Grand potential of free fermions on a three-dimensional net with coordination 4 and 5 at T = 1/2

The infinite net has sites A, B, C and D in each cell (r₁,r₂,r₃). The bonds are A–B, A–C, A–C(0,−1,0), A–C(0,0,−1), B–C(−1,0,0), B–D, B–D(0,−1,0), B–D(0,−1,−1), C–D and their translates, where a bare letter means cell 0. Spinless fermions hop with the one-particle matrix h, whose elements are −1 on every bond, with site energies 2 measured from the chemical potential. With Boltzmann's constant 1, bound W = 1 − T ln 2 − Ω, where Ω is the grand potential per site.

Bounds are rounded outwards (lower ones down, upper ones up), and the gaps between them come from the printed numbers.

Over h's eigenvalues ε, Ω = ⟨ε⟩/2 − T⟨ln 2cosh(ε/2T)⟩. So W is the mean of g(x) = (1/2) ln cosh(√x) over the spectrum of x = h². As a sum of T ln(1 + x/ν²) over Matsubara frequencies ν, g has derivatives of alternating sign. The largest absolute row sum of h is 7, so x ≤ 49.

Summing the squares in a row of hᵏ gives the diagonal of h²ᵏ.
At A and D, h²: 2² + 4×1² = 8; h⁴: 8² + 4×4² + 2×2² + 12×1² = 148; h⁶: 32² + 22² + 2×21² + 20² + 2×12² + 12×6² + 4² + 4×3² + 6×2² + 20×1² = 3606.
At B and C, h²: 2² + 5×1² = 9; h⁴: 9² + 5×4² + 2×2² + 12×1² = 181; h⁶: 38² + 22² + 3×21² + 20² + 2×12² + 12×6² + 4² + 4×3² + 12×2² + 16×1² = 4487.

For k = 0, 1, …, the moments mₖ = ⟨xᵏ⟩ begin 1, 17/2, 329/2, 8093/2, 225921/2, 6846507/2, 219845621/2, 7366098001/2. The means of (49 − x)xᵏ begin 81/2, 252, 4014, 85318, 2111811, 57816611.

A Gauss, Radau or Lobatto rule replaces the spectrum by a few weighted nodes with the same moments up to order K, fixing none, one or both ends of x's range as nodes. The others are the roots of a polynomial that is orthogonal under the weight which vanishes at those ends. The rule integrates a Hermite interpolant of g, whose remainder has one sign, so rules with a node at 0 give lower bounds and the others upper bounds.
K = 1: Lobatto gives (81/98) g(0) + (17/98) g(49), so W ≥ 0.547.
   Gauss gives g(17/2), so W ≤ 1.113.
K = 2: Radau gives (369/658) g(0) + (289/658) g(329/17), so W ≥ 0.813.
   Radau gives (729/770) g(56/9) + (41/770) g(49) ≈ 0.856 + 0.168, so W ≤ 1.024.
K = 3: Lobatto gives 0.50366 g(0) + 0.47838 g(223/14) + 0.017962 g(49) ≈ 0 + 0.7889 + 0.0566, so W ≥ 0.845.
   Gauss, from the roots of 41x² − 1177x + 3260, gives 0.76021 g(3.1058) + 0.23979 g(25.602) ≈ 0.417 + 0.524, so W ≤ 0.941.
K = 4: Radau, from the roots of 1467x² − 58903x + 441568, gives 0.41265 g(0) + 0.45660 g(9.974) + 0.13075 g(30.18) ≈ 0 + 0.563 + 0.314, so W ≥ 0.877.
   Radau, from the roots of 11007x² − 271539x + 598660, gives 0.70392 g(2.4475) + 0.2887 g(22.22) + 0.007378 g(49) ≈ 0.3217 + 0.5804 + 0.0233, so W ≤ 0.926.
K = 5: Lobatto, from the roots of 538794x² − 18970992x + 119764823, gives 0.3804 g(0) + 0.4422 g(8.243) + 0.1741 g(26.97) + 0.003269 g(49) ≈ 0 + 0.482 + 0.392 + 0.010, so W ≥ 0.884.
   Gauss, from the roots of 728856x³ − 37062855x² + 443240671x − 620021860, gives 0.6077 g(1.608) + 0.3177 g(15.83) + 0.07463 g(33.41) ≈ 0.198 + 0.522 + 0.190, so W ≤ 0.910.

Gaps are relative to the last row's midpoint, W ≈ 0.899, and some odd K are skipped.
K | W ≥ | W ≤ | gap/W
6 | 0.892 | 0.906 | 1.6%
7 | 0.8943 | 0.9018 | 0.83%
8 | 0.8965 | 0.9008 | 0.48%
10 | 0.8979 | 0.8993 | 0.16%
12 | 0.89835 | 0.89880 | 0.050%
14 | 0.89846 | 0.89862 | 0.018%
These rules and 14 exact moments took 0.5 s. The high-temperature series begins 17/8 − 329/48 + 8093/180 − 1280219/3360 ≈ −340.8, with growing terms. Over a range of T, K = 8 gives:
T | W ≥ | W ≤
2 | 0.453424 | 0.453425
1 | 0.69558 | 0.69569
1/2 | 0.8965 | 0.9008
1/4 | 1.019 | 1.042
1/8 | 1.082 | 1.126

Now reverse the hopping's sign on the bonds B–C(−1,0,0) and B–D and their translates.
At A, h²: 2² + 4×1² = 8; h⁴: 8² + 4×4² + 2² + 12×1² = 144; h⁶: 32² + 21² + 2×20² + 19² + 12² + 12×6² + 2×3² + 5×2² + 22×1² = 3262.
At B, h²: 2² + 5×1² = 9; h⁴: 9² + 5×4² + 2² + 12×1² = 177; h⁶: 38² + 2×21² + 2×20² + 19² + 12² + 12×6² + 3² + 8×2² + 19×1² = 4123.
At C, h²: 2² + 5×1² = 9; h⁴: 9² + 5×4² + 2² + 12×1² = 177; h⁶: 38² + 2×21² + 2×20² + 19² + 12² + 12×6² + 2×3² + 8×2² + 18×1² = 4131.
At D, h²: 2² + 4×1² = 8; h⁴: 8² + 4×4² + 2² + 12×1² = 144; h⁶: 32² + 21² + 2×20² + 19² + 12² + 12×6² + 3² + 5×2² + 23×1² = 3254.
The moments become 1, 17/2, 321/2, 7385/2, 186401/2, 4968547/2, …, first differing at m₂. With the same K for both models, it takes K = 10 to prove that this raises Ω, by W ≤ 0.89782 against the old bound to more digits, W ≥ 0.89794.